Power iteration with two-sided bounds for the Bose–Hubbard model on a Möbius ladder of four rungs

The bonds ⟨ij⟩ are 1–2, 1–5, 1–8, 2–3, 2–6, 3–4, 3–7, 4–5, 4–8, 5–6, 6–7, 7–8. N bosons have H = −Σ t(bᵢ†bⱼ + bⱼ†bᵢ) + Σ U nᵢ(nᵢ − 1)/2. Enclose the lowest eigenvalue E₀ for
  (a) N = 2; t = 3; U = 8
  (b) N = 2; t = 3 on 1–5, 2–6, 3–7, 4–8 and 1 elsewhere; U = 20
  (c) N = 2; t = 3; U = 20
  (d) N = 2; t = 1; U = 20

Bounds are rounded outwards (lower ones down, upper ones up). Percentages come from the rounded numbers as printed.

(a) Use the symmetric wavefunction ψ of the N positions, labelled by the sites' occupations. A hop from a site with n bosons then carries a factor n. No off-diagonal element is positive, so by Perron–Frobenius some ground state is nonnegative and has every symmetry. Up to the site permutations (1 2 3 4 5 6 7 8) and (1 3)(4 8)(5 7), the amplitudes (with their weights) are ψ₁ on 20000000 (8), ψ₂ on 11000000 (16), ψ₃ on 10100000 (16), ψ₄ on 10010000 (16), ψ₅ on 10001000 (8). The weight w counts the configurations that share an amplitude, times N!/Π nᵢ!. H is symmetric for the squared norm Σ wψ², and ⟨H⟩ = Σ wψ(Hψ)/Σ wψ². On the amplitudes, H acts as
  (Hψ)₁ = 8ψ₁ − 12ψ₂ − 6ψ₅
  (Hψ)₂ = −6ψ₁ − 6ψ₃ − 6ψ₄
  (Hψ)₃ = −6ψ₂ − 6ψ₃ − 6ψ₄
  (Hψ)₄ = −6ψ₂ − 6ψ₃ − 6ψ₅
  (Hψ)₅ = −6ψ₁ − 12ψ₄

For any positive ψ, E₀ lies between the least and the greatest ratio Hψ/ψ (Collatz–Wielandt), taken entry by entry. A well-chosen constant minus H amplifies the ground state. Apply 8 − H repeatedly, removing common factors. Each row gives valid bounds, rounded outwards, with the first entry that sets each, and the best are kept:
ψ | Hψ | least ratio | greatest ratio
(1, 1, 1, 1, 1) | (−10, −18, −18, −18, −18) | −18.0000 (ψ₂) | −10.0000 (ψ₁)
(9, 13, 13, 13, 13) | (−162, −210, −234, −234, −210) | −18.0000 (ψ₁) | −16.1538 (ψ₂)
(117, 157, 169, 169, 157) | (−1890, −2730, −2970, −2898, −2730) | −17.5740 (ψ₃) | −16.1538 (ψ₁)
The last ψ has ⟨H⟩ = (−1769040 − 6857760 − 8030880 − 7836192 − 3428880)/(109512 + 394384 + 456976 + 456976 + 197192) ≤ −17.2892.

Hence −17.5740 ≤ E₀ ≤ −17.2892, a gap of 1.6% of the trial energy's depth below the best unsymmetrized configuration (at 0). Numerically (uncertified) E₀ ≈ −17.2948, so the lower bound has 98% of the slack.

(b) Now
  (Hψ)₁ = 20ψ₁ − 4ψ₂ − 6ψ₅
  (Hψ)₂ = −2ψ₁ − 2ψ₃ − 6ψ₄
  (Hψ)₃ = −2ψ₂ − 6ψ₃ − 2ψ₄
  (Hψ)₄ = −6ψ₂ − 2ψ₃ − 2ψ₅
  (Hψ)₅ = −6ψ₁ − 4ψ₄

Apply 15 − H repeatedly:
ψ | Hψ | least ratio | greatest ratio
(1, 1, 1, 1, 1) | (10, −10, −10, −10, −10) | −10.0000 (ψ₂) | 10.0000 (ψ₁)
(1, 5, 5, 5, 5) | (−30, −42, −50, −50, −26) | −30.0000 (ψ₁) | −5.2000 (ψ₅)
(45, 117, 125, 125, 101) | (−174, −1090, −1234, −1154, −770) | −9.8720 (ψ₃) | −3.8666 (ψ₁)
The last ψ has ⟨H⟩ = (−62640 − 2040480 − 2468000 − 2308000 − 622160)/(16200 + 219024 + 250000 + 250000 + 81608) ≤ −9.1833.

Hence −9.872 ≤ E₀ ≤ −9.1833, a gap of 7.5% of the trial energy's depth below the best unsymmetrized configuration (at 0). Numerically E₀ ≈ −9.2934, so the lower bound has 84% of the slack.

(c) Now
  (Hψ)₁ = 20ψ₁ − 12ψ₂ − 6ψ₅
  (Hψ)₂ = −6ψ₁ − 6ψ₃ − 6ψ₄
  (Hψ)₃ = −6ψ₂ − 6ψ₃ − 6ψ₄
  (Hψ)₄ = −6ψ₂ − 6ψ₃ − 6ψ₅
  (Hψ)₅ = −6ψ₁ − 12ψ₄

Apply 16 − H repeatedly:
ψ | Hψ | least ratio | greatest ratio
(1, 1, 1, 1, 1) | (2, −18, −18, −18, −18) | −18.0000 (ψ₂) | 2.0000 (ψ₁)
(7, 17, 17, 17, 17) | (−166, −246, −306, −306, −246) | −23.7143 (ψ₁) | −14.4705 (ψ₂)
(139, 259, 289, 289, 259) | (−1882, −4302, −5022, −4842, −4302) | −17.3772 (ψ₃) | −13.5395 (ψ₁)
The last ψ has ⟨H⟩ = −74445152/4437184 ≤ −16.7775.

Hence −17.3772 ≤ E₀ ≤ −16.7775, a gap of 3.6% of the trial energy's depth below the best unsymmetrized configuration (at 0). Numerically E₀ ≈ −16.7991, so the lower bound has 96% of the slack.

(d) Now
  (Hψ)₁ = 20ψ₁ − 4ψ₂ − 2ψ₅
  (Hψ)₂ = −2ψ₁ − 2ψ₃ − 2ψ₄
  (Hψ)₃ = −2ψ₂ − 2ψ₃ − 2ψ₄
  (Hψ)₄ = −2ψ₂ − 2ψ₃ − 2ψ₅
  (Hψ)₅ = −2ψ₁ − 4ψ₄

Apply 16 − H repeatedly:
ψ | Hψ | least ratio | greatest ratio
(1, 1, 1, 1, 1) | (14, −6, −6, −6, −6) | −6.0000 (ψ₂) | 14.0000 (ψ₁)
(1, 11, 11, 11, 11) | (−46, −46, −66, −66, −46) | −46.0000 (ψ₁) | −4.1818 (ψ₂)
(31, 111, 121, 121, 111) | (−46, −546, −706, −686, −546) | −5.8348 (ψ₃) | −1.4838 (ψ₁)
The last ψ has ⟨H⟩ = (−11408 − 969696 − 1366816 − 1328096 − 484848)/(7688 + 197136 + 234256 + 234256 + 98568) ≤ −5.3903.

Hence −5.8348 ≤ E₀ ≤ −5.3903, a gap of 8.2% of the trial energy's depth below the best unsymmetrized configuration (at 0). Numerically E₀ ≈ −5.4279, so the lower bound has 92% of the slack.